Lower bounds from spin-reflection positivity for a C₁₂H₁₂ non-Kekulé diradical with one hexagon in the Pariser–Parr–Pople model

The molecule is C₁₂H₁₂, with the SMILES [CH2]C([CH2])=Cc1ccc(C=C)cc1. Its 12 carbons, numbered in that order, have one π orbital each, and the 12 bonds are 1–2–3, 4–5–…–10, 11–12, 2–4, 5–12 and 8–11. The Hamiltonian is H = −t Σ hᵢⱼ + U Σ nᵢ↑nᵢ↓ + Σ Vᵢⱼ(nᵢ − 1)(nⱼ − 1), where hᵢⱼ = Σσ (c†ᵢσ cⱼσ + h.c.) hops along a bond. Here t = 2.4 eV and U = 11.13 eV. The geometry is idealized as flat, with bonds of 1.4 Å, regular rings, radial bonds from the rings and 120° angles in the chains; 1–2–4–5, 2–4–5–6 and 11–8–9–10 are trans. The last sum has each pair of atoms once. At r Å apart, Vᵢⱼ is the Mataga–Nishimoto form U/(1 + Ur/14.4) rounded to 0.01 eV, which at the shortest distances gives 5.35 eV at 1.40 Å, 3.87 eV at 2.425 Å and 3.52 eV at 2.80 Å.

E(M) is the lowest energy of this finite lattice model with 12 π electrons and Sᶻ = M, that is, with total spin at least M. We certify these energies and the spin gap.

Bounds are rounded outwards (lower ones down, upper ones up), unless marked ≈. Differences and percentages come from the printed numbers, and errors marked < are rounded up.

Atoms 1, 3, 4, 6, 8, 10 and 12 form one sublattice, against five in the other, and we start from half the difference, M = 1. Exchange particles and holes for the down spins, with a sign on one sublattice. A state becomes a 792×792 matrix W, indexed by the occupations a of seven up electrons and b of seven down holes. H acts as L(W) = TW + WT + D∘W, where T is the spinless hopping, ∘ multiplies entries, and D(a, b) = ½Σᵢⱼ Vᵢⱼ(aᵢ − bᵢ)(aⱼ − bⱼ) with Vᵢᵢ = 11.13 eV. Moving one electron from atom 1 to 2 costs D = 11.13 − 5.35 = 5.78 eV. The matrix V has no eigenvalue below 4.53 eV, so the cross term −a·Vb is minus a Gram matrix.

Replacing a Hermitian W by |W| can't raise that term and changes no other, so some lowest state has W₀ ⪰ 0 (Lieb). If W ≻ 0 and L(W) ⪰ eW, then E(1) tr(W₀W) = tr(W₀L(W)) ≥ e tr(W₀W). This matrix form of Barta's bound needs only 792×792 factorizations for 627,264 amplitudes. The Hückel levels are ±5.367, ±4.435, ±3.394, ±2.400, ±1.837 and 0 (twice) eV. W = 1 has L(W) = 2T, so the lowest seven give e ≈ 2×(−17.433) = −34.866 eV. The best determinant found gives −19.18947 eV and a converged Lanczos vector −21.32868 eV. Errors below are measured from the latter, as shares of the correlation energy between the two, 2.13921 eV.

The matrix exp(−βT) is a projected spin-density-wave state, and multiplying its entries by exp(−gD), a Jastrow factor, keeps it positive (β and g are in 1/eV). With tr W² = 1 and δ = 10⁻⁷ added to the diagonal, the largest e and the Rayleigh quotient bracket E(1) (a dash is below −100):

β | g = 0 | g = 0.02 | g = 0.05 | g = 0.07 | g = 0.1
0.15 | [−25.4, −15.1] | [−26.0, −14.2] | [−26.9, −12.8] | [−27.6, −11.8] | [−28.4, −10.3]
0.3 | [−76, −18.9] | [−30.1, −18.9] | [−23.4, −18.3] | [−24.0, −17.6] | [−25.1, −16.3]
0.4 | [–, −19.2] | [−64, −19.6] | [−23.2, −19.6] | [−22.9, −19.3] | [−23.9, −18.3]
0.7 | [–, −18.6] | [–, −19.6] | [−41, −20.57] | [−27.6, −20.76] | [−25.8, −20.45]
1.5 | [–, −17.9] | [–, −19.2] | [−75, −20.45] | [−59, −20.87] | [−45, −20.91]
3 | [–, −17.8] | [–, −19.0] | [–, −20.36] | [–, −20.80] | [–, −20.87]

The best lower bound here, at β = 0.4 and g = 0.07, errs by 73%, and the best upper bound, at β = 1.5 and g = 0.1, by 20%. The latter state's own lower bound is worse than that of W = 1. Lanczos vectors grown from W = 1 needn't be positive, so δ is tuned for their lower bounds.

steps | least eigenvalue of W | δ | E(1) ≥ | error | E(1) ≤ | error
4 | −0.03 | 0.1 | −27.39 | 283% | −16.988 | 203%
8 | −0.009 | 0.1 | −24.34 | 141% | −20.428 | 42%
12 | −0.02 | 0.1 | −28.95 | 356% | −21.201 | 6.0%
16 | −0.007 | 0.3 | −30.31 | 420% | −21.317 | 0.55%
24 | −10⁻⁴ | 0.001 | −25.98 | 217% | −21.32850 | 0.0084%
32 | −2×10⁻⁵ | 10⁻⁴ | −23.72 | 112% | −21.32868 | <0.0005%

After 101 Lanczos steps, W's eigenvalues begin 0.874, 0.248, 0.188, 0.137 and 0.132, and 15 of the 792 are below 10⁻⁷. With δ = 10⁻¹⁰ it proves −21.32870 ≤ E(1) ≤ −21.32868 eV, in 12 s. Other sectors go the same way.

M | size of W | free electrons | E(M) ≥ | E(M) ≤ | E(M) − E(M − 1)
0 | 924 | −34.866 | −21.3287 | −21.3286 | –
1 | 792 | −34.866 | −21.3287 | −21.3286 | [−0.0001, 0.0001]
2 | 495 | −31.192 | −19.0120 | −19.0119 | [2.3166, 2.3168]
3 | 220 | −26.392 | −16.0781 | −16.0779 | [2.9338, 2.9341]
4 | 66 | −19.604 | −11.5646 | −11.5645 | [4.5133, 4.5136]
5 | 12 | −10.734 | −6.1228 | −6.1227 | [5.4417, 5.4419]
6 | 1 | 0.000 | 0.0000 | 0.0000 | [6.1227, 6.1228]

So E(1) belongs to a triplet, no state lies more than 0.0001 eV below it, and the lowest state of higher spin is 2.3166 to 2.3168 eV above it, against 3.674 eV for free electrons.